Magnetization steps of spins 1/2 on a ring of 7 diamonds

All 21 sites have spin s = 1/2. H = Σ J Sᵢ·Sⱼ over 35 bonds:
J = 3 on 2–3, 5–6, 8–9, 11–12, 14–15, 17–18, 20–21
J = 1 on 1–2, 1–3, 1–20, 1–21, 2–4, 3–4, 4–5, 4–6, 5–7, 6–7, 7–8, 7–9, 8–10, 9–10, 10–11, 10–12, 11–13, 12–13, 13–14, 13–15, 14–16, 15–16, 16–17, 16–18, 17–19, 18–19, 19–20, 19–21
Bound the lowest energy E(S) of each total spin. With M the total Sᶻ, which M are provably the ground state's in H − hM?

Bounds on E(S) are rounded outwards (lower ones down, upper ones up). Gaps, steps and percentages come from the printed numbers.

The polarized state has E(21/2) = 28×0.25 + 7×0.75 = 12.25. A magnon Σ uᵢS⁻ᵢ lowers this by ε if εuᵢ = Σⱼ J sⱼ(uᵢ − uⱼ). Here Σⱼ J sⱼ is 2 on {1,4,7,10,13,16,19} and 2.5 on {2,3,5,6,8,9,11,12,14,15,17,18,20,21}, which leads to ε(ε − 3)(ε − 4)⁷(ε⁶ − 9ε⁵ + (61/2)ε⁴ − 48ε³ + 35ε² − (21/2)ε + 7/8)² = 0. The largest ε is 4 (7-fold). Magnons are bosons whose hard cores and SᶻSᶻ repulsion (J > 0) only raise the energy, so E(21/2 − k) ≥ 12.25 − 4k, and ε is the saturation field. A mode with this ε has u = 1 on {2} and −1 on {3}, and 0 elsewhere. Others live on {5,6}, {8,9}, {11,12}, {14,15}, {17,18} and {20,21}. No bond joins these sets, so the bound is attained for k ≤ 7, and M jumps by at least 7 at h = 4.

For S = 9/2, split H − 4M into solvable pieces and their symmetry images, whose minima add up to a lower bound. S(A) sums the spins on the sites A, and a ⊗ b → c gives the sizes of two spins and of their sum. M′ is a piece's own M:
  S₂·S₃ − M′ is least at 1/2 ⊗ 1/2 → 0: −0.75 − 1×0 = −0.75; likewise S₅·S₆, S₈·S₉, S₁₁·S₁₂, S₁₄·S₁₅, S₁₇·S₁₈ and S₂₀·S₂₁
  0.5 S(1,2,3)² − 1.5M′ is least at spin 1/2: 0.5×0.75 − 1.5×(1/2) = −0.375 [14 images]
Bonds in several pieces get their full J: 3×1 = 3 on 2–3 (and bonds equivalent by symmetry). The pieces' fields total 2×1.5 = 3 on 1, 4, 7, 10, 13, 16, 19; 2×1.5 + 1 = 4 on 2, 3, 5, 6, 8, 9, 11, 12, 14, 15, 17, 18, 20, 21. The field missing on single spins costs at most 7×1×(1/2) = 3.5. Subtract the squares' s(s+1) terms, 15.75. The sum is −7×0.75 − 14×0.375 − 3.5 − 15.75 = −29.75, so at M = S, E(S) ≥ −29.75 + 4S.

A moment bound minimizes ⟨H⟩ requiring only ⟨O†O⟩ ≥ 0 for spin polynomials O of a given degree (at degree 3, scalars and vectors on connected sites), and that S² acts as S(S+1) in the moments used. From degree 2 it also uses two facts about a sector's lowest state: ⟨[H, Sᵢ·Sⱼ×Sₖ]⟩ = 0, and ⟨[O, [H, O]]⟩ ≥ 0 for O = Σ c Sᵢ·Sⱼ. At S = 9/2 the sizes are 11 (<0.1 s), 341 (0.9 s) and 518 (2 s) moments. Certified bounds on E(S), with the pieces retuned for each S:
S | multiplets | magnons ≥ | pieces ≥ | degree 1 ≥ | degree 2 ≥ | degree 3 ≥ | trial ≤
19/2 | 20 | 8.250 | 8.250 | −5.650 | 8.108 | 8.245 | 8.250
17/2 | 189 | 4.250 | 4.250 | −8.854 | 3.864 | 4.164 | 4.250
15/2 | 1120 | 0.250 | 0.250 | −11.629 | −0.149 | 0.146 | 0.250
13/2 | 4655 | −3.750 | −3.750 | −13.976 | −4.067 | −3.845 | −3.750
11/2 | 14,364 | −7.750 | −7.750 | −15.893 | −7.933 | −7.808 | −7.750
9/2 | 33,915 | −11.750 | −11.750 | −17.380 | −11.801 | −11.755 | −11.750
7/2 | 62,016 | −15.750 | −15.750 | −18.437 | −15.751 | −15.751 | −15.750
5/2 | 87,210 | −19.750 | −15.750 | −19.062 | −15.751 | −15.751 | −15.749
3/2 | 90,440 | −23.750 | −15.750 | −19.249 | −15.751 | −15.751 | −15.749
1/2 | 58,786 | −27.750 | −15.750 | −18.965 | −15.751 | −15.751 | −15.749

Relative to the spectrum's width, about 12.25 + 15.75 = 28, the worst gaps to the trial energies are 43% for magnons (at S = 1/2), mere rounding for pieces, 50% for degree 1 (at S = 19/2), 1.4% for degree 2 (at S = 15/2) and 0.37% for degree 3 (at S = 15/2).

M = S is lowest wherever its trial energy − hS is below the lower bound − hS′ of every other spin S′. That proves these steps below saturation:
  M = 7/2 between h = −15.75 + 15.75 = 0 and −11.75 + 15.75 = 4
This, at 1/3 of the full M, spans 100% of the saturation field. The table leaves M = 1/2, 3/2 and 5/2 undecided.